A one-dimensional complex ABC with contact forces

The real line holds one particle A of mass 2 and charge −1, one particle B of mass 1 and charge −1 and one particle C of mass 2 and charge 6. H = Σpᵢ²/2mᵢ + Σgᵢⱼδ(xᵢ − xⱼ) over three pairs (ħ = 1), with the charges' products g(AB) = 1, g(AC) = −6 and g(BC) = −6. Is ABC stable, and where is the bottom E of its spectrum?

Decimal bounds, including those on the margin of stability, are rounded outwards (lower ones down, upper ones up). Percentages come from the printed bounds.

A pair of reduced mass μ has the cusp exp(−κ|x|), with κ = −μg: κ(AB) = −1 × 2/3 = −2/3, κ(AC) = 6 × 1 = 6 and κ(BC) = 6 × 2/3 = 4. So AC is bound at −½ × 6 × 6 = −18 and BC is bound at −½ × 4 × 6 = −12.

Hall–Post: the internal kinetic energy is the sum of the pairs' relative ones with weights (mᵢ + mⱼ)/5, and each weight divides that pair's energy. Dropping the AB repulsion leaves E ≥ −18/(4/5) − 12/(3/5) = −85/2 = −42.5000.

Barta: E is at least the least Hψ/ψ of any positive ψ. The product ψ of the three cusps cancels every δ, and decays in each gap at the rate a = Σκ of the pairs spanning it. With vᵢ = −∂ᵢ ln ψ/mᵢ, the three orderings up to reflection have
ordering | a | v | Hψ/ψ = −Σ½mv² | probability
ABC | 16/3, 10 | −8/3, −14/3, 5 | −64/9 − 98/9 − 25 = −43 | 5/28
ACB | 16/3, 10/3 | −8/3, 1, 10/3 | −64/9 − 1 − 50/9 = −41/3 | 15/28
BAC | 10/3, 10 | −10/3, −10/3, 5 | −50/9 − 100/9 − 25 = −125/3 | 2/7
The least value, in ABC, proves E ≥ −43. The probabilities go as 1/Πa, and averaging gives E ≤ −565/21 ≤ −26.9047.

The v need not be a gradient. Squaring ∂ᵢ + mᵢvᵢ proves E ≥ −max Σ½mv² whenever the separation speeds of two neighbours, before and after their exchange, add up to at least −2g: −2 for AB, 12 for AC and 12 for BC. The optimum rounds to this, with v reversed and negated in mirror images.
ordering | v | Σ½mv²
ABC | −2.04, −4.07, 4.08 | 29.09045
ACB | −3.8, 1.25, 5.1 | 29.0075
BAC | −2.8, −2.77, 4.18 | 29.0653
In ACB, for instance, AC has 5.05 + 6.95 = 12 with CAB and CB has 3.85 + 8.15 = 12 with ABC. Hence E ≥ −29.09045.

For an upper bound, let the rate in a gap depend freely on the two groups that it separates: a = 6.2 for A–BC, 4 for B–AC and 9.3 for C–AB.
ordering | probability, rounded to sum to 1 | v | Σ½mv² | contacts Σga
ABC | 0.2051 | −3.1, −3.1, 4.65 | 36.04 | 6.2 − 55.8 = −49.6
ACB | 0.4769 | −3.1, 1.1, 4 | 18.82 | −37.2 − 24 = −61.2
BAC | 0.3180 | −4, −2.65, 4.65 | 36.65 | 4 − 55.8 = −51.8
The unrounded entries give E ≤ −27.8125, and sums of 3, 8 and 24 such functions give −27.9998, −28.1861 and −28.2222 (0.76 s).

Against E ≤ −28.2222, relative gaps are 51% for Hall–Post, 52% for Barta and 2.9% for the unrounded v, whose bound is −29.0487 (8 ms). Dropping the AB repulsion lowers that to −31.317. Uncertified, the optimum's multipliers (and the trial state) give probability 0.394 (0.448) to ACB, 0.359 (0.337) to BAC and 0.247 (0.215) to ABC, while ⟨δ⟩ is 2.01 (2.39) for AB, 5.99 (5.94) for AC and 4.02 (3.87) for BC.

Thresholds are −18 for B + AC, −12 for A + BC and 0 for C + AB. So ABC is stable, by at least 10.2222 and at most 11.0487, against B + AC.